BeHe₂⁷⁺ as an equilateral triangle: a two-sided bound from Temple's inequality, with the next level bounded by Sturmians

An electron moves around these fixed nuclei, with positions (x, y, z) in bohr:
  1: charge 4 at (0.069, 0, 0)
  2: charge 2 at (−0.277, 0.2, 0)
  3: charge 2 at (−0.277, −0.2, 0)
E is the ground-state energy. In atomic units, without the constant repulsion between the nuclei, H = −∇²/2 + V, where V is the sum over the nuclei of −(charge)/(distance from the nucleus). Write Δ for ∇².
A variational calculation with many Gaussians gives E ≈ −18.250 (computed). It guides the search, but the proof does not rely on it. The task is to bound E from both sides, without a basis set. Proved bounds are rounded outwards at each step, and the window comes from the printed bounds.

Let E₁ be the next level among states that are even in y and z, as the lowest one is. On these states (H − E)(H − E₁) ≥ 0, as no level lies between. For a trial state with mean ⟨H⟩ < E₁ and variance σ² = ⟨H²⟩ − ⟨H⟩², that gives
  ⟨H⟩ − σ²/(E₁ − ⟨H⟩) ≤ E ≤ ⟨H⟩ (Temple's inequality).
E₁ may be replaced by a proved lower bound that is still above ⟨H⟩, but not by a variational estimate, which is too high. So first bound E₁ from below.

Let T = (k² − ∇²)/2. By the Birman–Schwinger principle, H has as many levels below −k²/2 as −kT⁻¹V has eigenvalues above k. For one nucleus of charge Z, that operator's eigenvalues are Z/n, and its eigenfunctions are the Sturmians of shell n, which are hydrogen-like orbitals that all have the exponent k. Keep the shells n ≤ N on each nucleus, and raise its other eigenvalues to Z/(N + 1). In the inner product ⟨f|T|g⟩, that gives
  −kT⁻¹V ≤ C + F,
where the number C is the sum of Z/(N + 1) over the nuclei, and F is the sum of Z(1/n − 1/(N + 1)) times the projection on each shell that is kept. F has finite rank, so its eigenvalues are those of a small matrix of the Sturmians' overlaps. These are polynomials times exponentials, such as (1 + kR) exp(−kR) for two 1s Sturmians a distance R apart. If C plus F's second largest eigenvalue on these states is at most k, then E₁ ≥ −k²/2. Each step tries one more shell on each group of nuclei, up to N = 3, and keeps the best if it gains enough. Here are the smallest such k, rounded up, as shells are added, where N is listed for the groups of nuclei {1} and {2, 3}:
  N | size of the matrix | C | k | F's two largest eigenvalues | −k²/2, rounded down
  1, 1 | 2 | 4.000 | 4.82 | 2.613, 0.813 | −11.7
  2, 1 | 4 | 3.333 | 4.69 | 3.289, 1.350 | −11.0
  1, 2 | 5 | 3.333 | 4.48 | 3.269, 1.141 | −10.1 (kept)
  2, 2 | 7 | 2.667 | 4.31 | 3.972, 1.637 | −9.3 (kept)
  1, 3 | 11 | 3.000 | 4.42 | 3.599, 1.413 | −9.8
One more step, not shown, raises the bound by less than 5% of its distance from the computed E, so it is not kept. At k = 4.31, the condition was verified in interval arithmetic, which proves E₁ ≥ −9.3.

Terms that are alike share a coefficient, and are written as sums:
  Σ is over all the nuclei
  Σ_A is over nucleus 1
  Σ_B is over nuclei 2 and 3
  Σ_K is over the pairs (1, 2) and (1, 3), 0.40 apart
  Σ_L is over the pair (2, 3), 0.40 apart
  Σ_T is over the triple (1, 2, 3)
Inside a sum, a, b and d are the electron's distances from the first, second and third nucleus. So |∇a| = 1 and Δa = 2/a, and c = ∇a·∇b is the cosine of the angle between the directions to the two nuclei. Also r² = x² + y² + z².

Now take ψ = P, with P a combination of Slater-like functions, so that Hψ = VP − ΔP/2. The variance is the mean square of Hψ/ψ − ⟨H⟩, the deviation of the local energy. The tables of regions show where that is large, but do not steer the search. Each round scans a fixed list of functions, with exponents and constants sized from the variational calculation, skipping any that are nearly combinations of those in use. Of the candidates that do not raise ⟨H⟩ too far, it keeps the one that gives the least σ². The others shown are sampled afterwards, favouring a low σ² or ⟨H⟩ but leaving out near-ties with the one kept. These rounds are only computed, and the last state is then treated rigorously.

Using the computed E, draw an exponent at random near 0.9√(−2E), and round it. Start with equal orbitals on all the nuclei, P = Σ(exp(−5.6a)).
Then ⟨H⟩ ≈ −17.0 and σ² ≈ 110. Temple's correction is about 110/7.7 ≈ 14.

Round 1. The variance comes from these regions:
  region | probability | share of σ² | mean deviation there
  within 0.1 of nucleus 1 | 3% | 2% | −1
  within 0.1 of nucleus 2 or 3 | 6% | 81% | 27
  in between | 85% | 17% | −1.7
  over 0.5 from every nucleus | 6% | under 0.5% | −1.3
Some of the candidates have these Laplacians:
  f = Σ_K((b − a) exp(−5.6b)), Δf = Σ_K((−2/a + 2/b − 11.2(b − a)/b + 11.2(c − 1) + 31.36(b − a)) exp(−5.6b)).
  f = Σ_K((a + b)² exp(−2.8a − 2.8b)), Δf = Σ_K((4(a + b)/a − 5.6(a + b)²/a + 4(a + b)/b − 5.6(a + b)²/b + 4(1 + c) − 22.4(1 + c)(a + b) + 15.68(1 + c)(a + b)²) exp(−2.8a − 2.8b)).
  f = Σ_L((a − b) exp(−5.6a) + (b − a) exp(−5.6b)), Δf = Σ_L((2/a − 11.2(a − b)/a − 2/b + 11.2(c − 1) + 31.36(a − b)) exp(−5.6a) + (−2/a + 2/b − 11.2(b − a)/b + 11.2(c − 1) + 31.36(b − a)) exp(−5.6b)).
  f = Σ_K(exp(−5.6a − 2.8b)), Δf = Σ_K((−11.2/a − 5.6/b + 7.84(5 + 4c)) exp(−5.6a − 2.8b)).
With the coefficients that minimize σ² for each of the 90 candidates, the results include:
  function | its coefficient | ⟨H⟩ | σ²
  Σ_K((b − a) exp(−5.6b)) | 1.4 | −18.17 | 5.18
  Σ_K((a + b)² exp(−2.8a − 2.8b)) | 3.0 | −15.67 | 38.7
  Σ_L((a − b) exp(−5.6a) + (b − a) exp(−5.6b)) | 1.3 | −17.70 | 16.8
  Σ_K(exp(−5.6a − 2.8b)) | 2.8 | −17.62 | 66.6
Keep Σ_K((b − a) exp(−5.6b)). Rounded, P = Σ(exp(−5.6a)) + 1.4 Σ_K((b − a) exp(−5.6b)).
Then ⟨H⟩ ≈ −18.17 and σ² ≈ 5.2. Temple's correction is about 5.2/8.9 ≈ 0.58.

Round 2. The variance comes from these regions:
  region | probability | share of σ² | mean deviation there
  within 0.1 of nucleus 1 | 4% | 18% | 0.6
  within 0.1 of nucleus 2 or 3 | 3% | 29% | 4
  in between | 87% | 53% | −0.2
  over 0.5 from every nucleus | 6% | under 0.5% | 0.08
Some of the candidates have these Laplacians:
  f = Σ_K(exp(−4.48a − 1.12b)), Δf = Σ_K((−8.96/a − 2.24/b + 1.2544(17 + 8c)) exp(−4.48a − 1.12b)).
  f = Σ_B(a² exp(−15a)), Δf = Σ_B((6 − 90a + 225a²) exp(−15a)).
  f = Σ_K(exp(−5.6a)/(0.3 + b)), Δf = Σ_K((−11.2/(a(0.3 + b)) + 31.36/(0.3 + b) − 2/(b(0.3 + b)²) + 11.2c/(0.3 + b)² + 2/(0.3 + b)³) exp(−5.6a)).
  f = Σ_K((b² − a²) exp(−10b)), Δf = Σ_K((20a²/b − 60b − 100a² + 40ac + 100b²) exp(−10b)).
  f = Σ_B(a² exp(−10a)), Δf = Σ_B((6 − 60a + 100a²) exp(−10a)).
  f = Σ_K(b exp(−5.6a)), Δf = Σ_K((2/b − 11.2b/a + 31.36b − 11.2c) exp(−5.6a)).
With the coefficients that minimize σ² for each of the 89 candidates, the results include:
  function | its coefficient | ⟨H⟩ | σ²
  Σ_K(exp(−4.48a − 1.12b)) | 0.70 | −18.23 | 2.89
  Σ_B(a² exp(−15a)) | no gain (meaning under about 1%)
  Σ_K(exp(−5.6a)/(0.3 + b)) | no gain
  Σ_K((b² − a²) exp(−10b)) | −1.8 | −18.21 | 2.45
  Σ_B(a² exp(−10a)) | 3.7 | −18.13 | 4.46
  Σ_K(b exp(−5.6a)) | 0.079 | −18.19 | 5.05
Keep Σ_K((b² − a²) exp(−10b)). Rounded, P = Σ(exp(−5.6a)) + 2.2 Σ_K((b − a) exp(−5.6b)) − 1.8 Σ_K((b² − a²) exp(−10b)).
Then ⟨H⟩ ≈ −18.21 and σ² ≈ 2.5. Temple's correction is about 2.5/8.9 ≈ 0.28.

Round 3. The variance comes from these regions:
  region | probability | share of σ² | mean deviation there
  within 0.1 of nucleus 1 | 5% | 28% | 1.0
  within 0.1 of nucleus 2 or 3 | 3% | 12% | 2.4
  in between | 86% | 59% | −0.1
  over 0.5 from every nucleus | 6% | 1% | 0.1
Some of the candidates have these Laplacians:
  f = Σ_A(a exp(−5.6a)), Δf = Σ_A((2/a − 22.4 + 31.36a) exp(−5.6a)).
  f = exp(−5.6√(0.1 + r²)), Δf = (31.36r²/(0.1 + r²) + 5.6r²/((0.1 + r²)√(0.1 + r²)) − 16.8/√(0.1 + r²)) exp(−5.6√(0.1 + r²)).
  f = Σ_K(exp(−2.8a − 5.6b)), Δf = Σ_K((−5.6/a − 11.2/b + 7.84(5 + 4c)) exp(−2.8a − 5.6b)).
With the coefficients that minimize σ² for each of the 88 candidates, the results include:
  function | its coefficient | ⟨H⟩ | σ²
  Σ_K(exp(−5.6a)/(0.3 + b)) | −0.034 | −18.204 | 2.27
  Σ_A(a exp(−5.6a)) | 0.37 | −18.210 | 1.69
  exp(−5.6√(0.1 + r²)) | 0.61 | −18.217 | 1.46
  Σ_K(exp(−2.8a − 5.6b)) | −0.20 | −18.229 | 2.06
  Σ_T((a + b + d) exp(−1.9a − 1.9b − 1.9d)) | 0.39 | −18.213 | 1.51
Keep exp(−5.6√(0.1 + r²)). Rounded, P = Σ(exp(−5.6a)) + 2.1 Σ_K((b − a) exp(−5.6b)) − 1.6 Σ_K((b² − a²) exp(−10b)) + 0.6 exp(−5.6√(0.1 + r²)).
Then ⟨H⟩ ≈ −18.22 and σ² ≈ 1.5. Temple's correction is about 1.5/8.9 ≈ 0.17.

Round 4. The variance comes from these regions:
  region | probability | share of σ² | mean deviation there
  within 0.1 of nucleus 1 | 5% | 12% | −1.8
  within 0.1 of nucleus 2 or 3 | 3% | 6% | 1.1
  in between | 86% | 80% | within ±0.05
  over 0.5 from every nucleus | 6% | 2% | 0.4
Some of the candidates have these Laplacians:
  f = Σ_B(exp(−5.6a)/(1 + a)), Δf = Σ_B((−11.2/(a(1 + a)) + 31.36/(1 + a) − 2/(a(1 + a)²) + 11.2/(1 + a)² + 2/(1 + a)³) exp(−5.6a)).
  f = Σ_K(exp(−5.6a)/(1 + b)), Δf = Σ_K((−11.2/(a(1 + b)) + 31.36/(1 + b) − 2/(b(1 + b)²) + 11.2c/(1 + b)² + 2/(1 + b)³) exp(−5.6a)).
With the coefficients that minimize σ² for each of the 87 candidates, the results include:
  function | its coefficient | ⟨H⟩ | σ²
  Σ_T(abd exp(−1.9a − 1.9b − 1.9d)) | no gain
  Σ_B(exp(−5.6a)/(1 + a)) | −0.27 | −18.234 | 0.612
  Σ_T((a + b + d) exp(−1.9a − 1.9b − 1.9d)) | 0.19 | −18.218 | 1.39
  Σ_K(exp(−4.48a − 1.12b)) | 0.87 | −18.231 | 0.394
  Σ_K(exp(−5.6a)/(1 + b)) | 0.52 | −18.228 | 0.453
Keep Σ_K(exp(−4.48a − 1.12b)). Rounded, P = Σ(exp(−5.6a)) + 1.3 Σ_K((b − a) exp(−5.6b)) − 0.4 Σ_K((b² − a²) exp(−10b)) + 1.5 exp(−5.6√(0.1 + r²)) + 0.9 Σ_K(exp(−4.48a − 1.12b)).
Then ⟨H⟩ ≈ −18.229 and σ² ≈ 0.41. Temple's correction is about 0.41/8.9 ≈ 0.046.

Round 5. The variance comes from these regions:
  region | probability | share of σ² | mean deviation there
  within 0.1 of nucleus 1 | 5% | 3% | −0.1
  within 0.1 of nucleus 2 or 3 | 2% | 9% | within ±0.05
  in between | 86% | 82% | within ±0.05
  over 0.5 from every nucleus | 7% | 6% | 0.5
Some of the candidates have these Laplacians:
  f = Σ_L(exp(−2.8a − 2.8b)), Δf = Σ_L((−5.6/a − 5.6/b + 15.68(1 + c)) exp(−2.8a − 2.8b)).
  f = r² exp(−5.6√(0.1 + r²)), Δf = (6 + 31.36r⁴/(0.1 + r²) + 5.6r⁴/((0.1 + r²)√(0.1 + r²)) − 39.2r²/√(0.1 + r²)) exp(−5.6√(0.1 + r²)).
  f = Σ_L(ab exp(−2.8a − 2.8b)), Δf = Σ_L((2a/b + 2b/a − 5.6a(2 + c) − 5.6b(2 + c) + 2c + 15.68ab(1 + c)) exp(−2.8a − 2.8b)).
  f = Σ_K(exp(−2.8a − 2.8b)/(a + b)), Δf = Σ_K((−5.6/(a(a + b)) − 5.6/(b(a + b)) + 15.68(1 + c)/(a + b) − 2/(a(a + b)²) − 2/(b(a + b)²) + 11.2(1 + c)/(a + b)² + 4(1 + c)/(a + b)³) exp(−2.8a − 2.8b)).
  f = Σ_L(exp(−4.48a − 1.12b) + exp(−1.12a − 4.48b)), Δf = Σ_L((−8.96/a − 2.24/b + 1.2544(17 + 8c)) exp(−4.48a − 1.12b) + (−2.24/a − 8.96/b + 1.2544(17 + 8c)) exp(−1.12a − 4.48b)).
With the coefficients that minimize σ² for each of the 86 candidates, the results include:
  function | its coefficient | ⟨H⟩ | σ²
  Σ_L(exp(−2.8a − 2.8b)) | 0.96 | −18.2460 | 0.104
  r² exp(−5.6√(0.1 + r²)) | −0.42 | −18.2324 | 0.386
  Σ_L(ab exp(−2.8a − 2.8b)) | no gain
  Σ_K(exp(−2.8a − 2.8b)/(a + b)) | −0.033 | −18.2314 | 0.353
  Σ_L(exp(−4.48a − 1.12b) + exp(−1.12a − 4.48b)) | 0.85 | −18.2463 | 0.124
Keep Σ_L(exp(−2.8a − 2.8b)). Rounded, P = Σ(exp(−5.6a)) + 1.26 Σ_K((b − a) exp(−5.6b)) − 0.5 Σ_K((b² − a²) exp(−10b)) + 1.8 exp(−5.6√(0.1 + r²)) + 1.8 Σ_K(exp(−4.48a − 1.12b)) + 0.96 Σ_L(exp(−2.8a − 2.8b)).
Then ⟨H⟩ ≈ −18.246 and σ² ≈ 0.11. Temple's correction is about 0.11/8.9 ≈ 0.012.
One more round finds a smaller σ², but it is below the search's preset floor on σ², so that state is not kept, and the search stops.

For the last state kept, integration with interval arithmetic on boxes, with separate bounds at the nuclei and far away, gives −18.2471 ≤ ⟨H⟩ ≤ −18.2451 and σ² ≤ 0.107. Temple's correction is at most 0.107/8.94 ≤ 0.0120, which proves −18.2591 ≤ E ≤ −18.2451, a window of 0.014.